Local energies for the spin-1 XXZ model on an open chain of four sites

The bonds ⟨ij⟩ are 1–2, 2–3, 3–4. H = Σ J [SᵢˣSⱼˣ + SᵢʸSⱼʸ + Δ SᵢᶻSⱼᶻ], in the sector whose total Sᶻ is N below its maximum. Enclose the lowest eigenvalue E₀ for
  (a) N = 2; J = 2; Δ = −2
  (b) N = 2; J = 2; Δ = 4
  (c) N = 2; J = 2; Δ = 1

Bounds are rounded outwards (lower ones down, upper ones up). Percentages come from the rounded numbers as printed.

(a) Turn sites 1 and 3 by π about z, which reverses the sign of the transverse terms (Marshall). Label each site by its number m of steps down from Sᶻ = 1, and write each coefficient as ψ times the root of the product of the binomial coefficients C(2, m). No off-diagonal element is positive, so by Perron–Frobenius some ground state is nonnegative and has every symmetry. Up to the site permutation (1 4)(2 3), the amplitudes (with their weights) are ψ₁ on 2000 (2), ψ₂ on 1100 (8), ψ₃ on 1010 (8), ψ₄ on 1001 (4), ψ₅ on 0200 (2), ψ₆ on 0110 (4). The weight w counts the configurations that share an amplitude, times that product. H is symmetric for the squared norm Σ wψ², and ⟨H⟩ = Σ wψ(Hψ)/Σ wψ². On the amplitudes, H acts as
  (Hψ)₁ = −4ψ₁ − 4ψ₂
  (Hψ)₂ = −ψ₁ − 4ψ₂ − 2ψ₃ − ψ₅
  (Hψ)₃ = −2ψ₂ − 2ψ₄ − 2ψ₆
  (Hψ)₄ = −4ψ₃ − 4ψ₄
  (Hψ)₅ = −4ψ₂ + 4ψ₅ − 4ψ₆
  (Hψ)₆ = −4ψ₃ − 2ψ₅
The row sums are −8, −8, −6, −8, −4, −6, so E₀ ≥ −8 (Gershgorin).

For any positive ψ, the lowest level is a weighted average of the entry-by-entry ratios Hψ/ψ, as the overlap of ψ with that nonnegative ground state shows. So the least ratio is a lower bound (Barta), while ⟨H⟩ is an upper bound. ψ = (6, 5, 4, 5, 3, 3) gives Hψ = (−44, −37, −26, −36, −20, −22), with ratios of about −7.33, −7.4, −6.5, −7.2, −6.67, −7.33. The least gives E₀ ≥ −37/5 = −7.4, and ⟨H⟩ = (−528 − 1480 − 832 − 720 − 120 − 264)/(72 + 200 + 128 + 100 + 18 + 36) = −1972/277 ≤ −7.1191.

ψ = (20, 16, 11, 14, 9, 9) gives Hψ = (−144, −115, −78, −100, −64, −62), with ratios of about −7.2, −7.19, −7.09, −7.14, −7.11, −6.89. The least gives E₀ ≥ −36/5 = −7.2, and ⟨H⟩ = (−5760 − 14720 − 6864 − 5600 − 1152 − 2232)/(800 + 2048 + 968 + 784 + 162 + 324) ≤ −7.1427.

ψ = (57, 45, 30, 38, 25, 24) gives Hψ = (−408, −322, −214, −272, −176, −170), with ratios of about −7.16, −7.16, −7.13, −7.16, −7.04, −7.08. The least gives E₀ ≥ −136/19 ≥ −7.1579, and ⟨H⟩ = (−46512 − 115920 − 51360 − 41344 − 8800 − 16320)/(6498 + 16200 + 7200 + 5776 + 1250 + 2304) ≤ −7.1442.

Hence −7.1579 ≤ E₀ ≤ −7.1442, a gap of 0.44% of the trial energy's depth below the best unsymmetrized configuration (at −4). Numerically (uncertified) E₀ ≈ −7.1444, so the lower bound has 99% of the slack.

(b) Now
  (Hψ)₁ = 8ψ₁ − 4ψ₂
  (Hψ)₂ = −ψ₁ + 8ψ₂ − 2ψ₃ − ψ₅
  (Hψ)₃ = −2ψ₂ − 2ψ₄ − 2ψ₆
  (Hψ)₄ = −4ψ₃ + 8ψ₄
  (Hψ)₅ = −4ψ₂ − 8ψ₅ − 4ψ₆
  (Hψ)₆ = −4ψ₃ − 2ψ₅
The row sums are 4, 4, −6, 4, −16, −6, so E₀ ≥ −16.

ψ = (1, 1, 1, 1, 6, 2) gives Hψ = (4, −1, −8, 4, −60, −16), with ratios 4, −1, −8, 4, −10, −8. The least gives E₀ ≥ −10, and ⟨H⟩ = (8 − 8 − 64 + 16 − 720 − 128)/(2 + 8 + 8 + 4 + 72 + 16) = −448/55 ≤ −8.1454.

ψ = (1, 2, 2, 1, 19, 5) gives Hψ = (0, −8, −16, 0, −180, −46), with ratios of about 0, −4, −8, 0, −9.47, −9.2. The least gives E₀ ≥ −180/19 ≥ −9.4737, and ⟨H⟩ = (−128 − 256 − 6840 − 920)/(2 + 32 + 32 + 4 + 722 + 100) = −2036/223 ≤ −9.1300.

ψ = (2, 6, 7, 2, 87, 22) gives Hψ = (−8, −55, −60, −12, −808, −202), with ratios of about −4, −9.17, −8.57, −6, −9.29, −9.18. The least gives E₀ ≥ −808/87 ≥ −9.2874, and ⟨H⟩ = (−32 − 2640 − 3360 − 96 − 140592 − 17776)/(8 + 288 + 392 + 16 + 15138 + 1936) ≤ −9.2527.

Hence −9.2874 ≤ E₀ ≤ −9.2527, a gap of 2.8% of the trial energy's depth below the best unsymmetrized configuration (at −8). Numerically E₀ ≈ −9.2563, so the lower bound has 90% of the slack.

(c) Now
  (Hψ)₁ = 2ψ₁ − 4ψ₂
  (Hψ)₂ = −ψ₁ + 2ψ₂ − 2ψ₃ − ψ₅
  (Hψ)₃ = −2ψ₂ − 2ψ₄ − 2ψ₆
  (Hψ)₄ = −4ψ₃ + 2ψ₄
  (Hψ)₅ = −4ψ₂ − 2ψ₅ − 4ψ₆
  (Hψ)₆ = −4ψ₃ − 2ψ₅
The row sums are −2, −2, −6, −2, −10, −6, so E₀ ≥ −10.

ψ = (1, 2, 2, 1, 5, 3) gives Hψ = (−6, −6, −12, −6, −30, −18), with ratios −6, −3, −6, −6, −6, −6. The least gives E₀ ≥ −6, and ⟨H⟩ = (−12 − 96 − 192 − 24 − 300 − 216)/(2 + 32 + 32 + 4 + 50 + 36) = −70/13 ≤ −5.3846.

ψ = (3, 5, 7, 4, 17, 11) gives Hψ = (−14, −24, −40, −20, −98, −62), with ratios of about −4.67, −4.8, −5.71, −5, −5.76, −5.64. The least gives E₀ ≥ −98/17 ≥ −5.7648, and ⟨H⟩ = (−84 − 960 − 2240 − 320 − 3332 − 2728)/(18 + 200 + 392 + 64 + 578 + 484) = −1208/217 ≤ −5.5668.

ψ = (10, 18, 28, 15, 70, 45) gives Hψ = (−52, −100, −156, −82, −392, −252), with ratios of about −5.2, −5.56, −5.57, −5.47, −5.6, −5.6. The least gives E₀ ≥ −28/5 = −5.6, and ⟨H⟩ = (−1040 − 14400 − 34944 − 4920 − 54880 − 45360)/(200 + 2592 + 6272 + 900 + 9800 + 8100) = −6481/1161 ≤ −5.5822.

Hence −5.6 ≤ E₀ ≤ −5.5822, a gap of 0.50% of the trial energy's depth below the best unsymmetrized configuration (at −2). Numerically E₀ ≈ −5.5826, so the lower bound has 98% of the slack.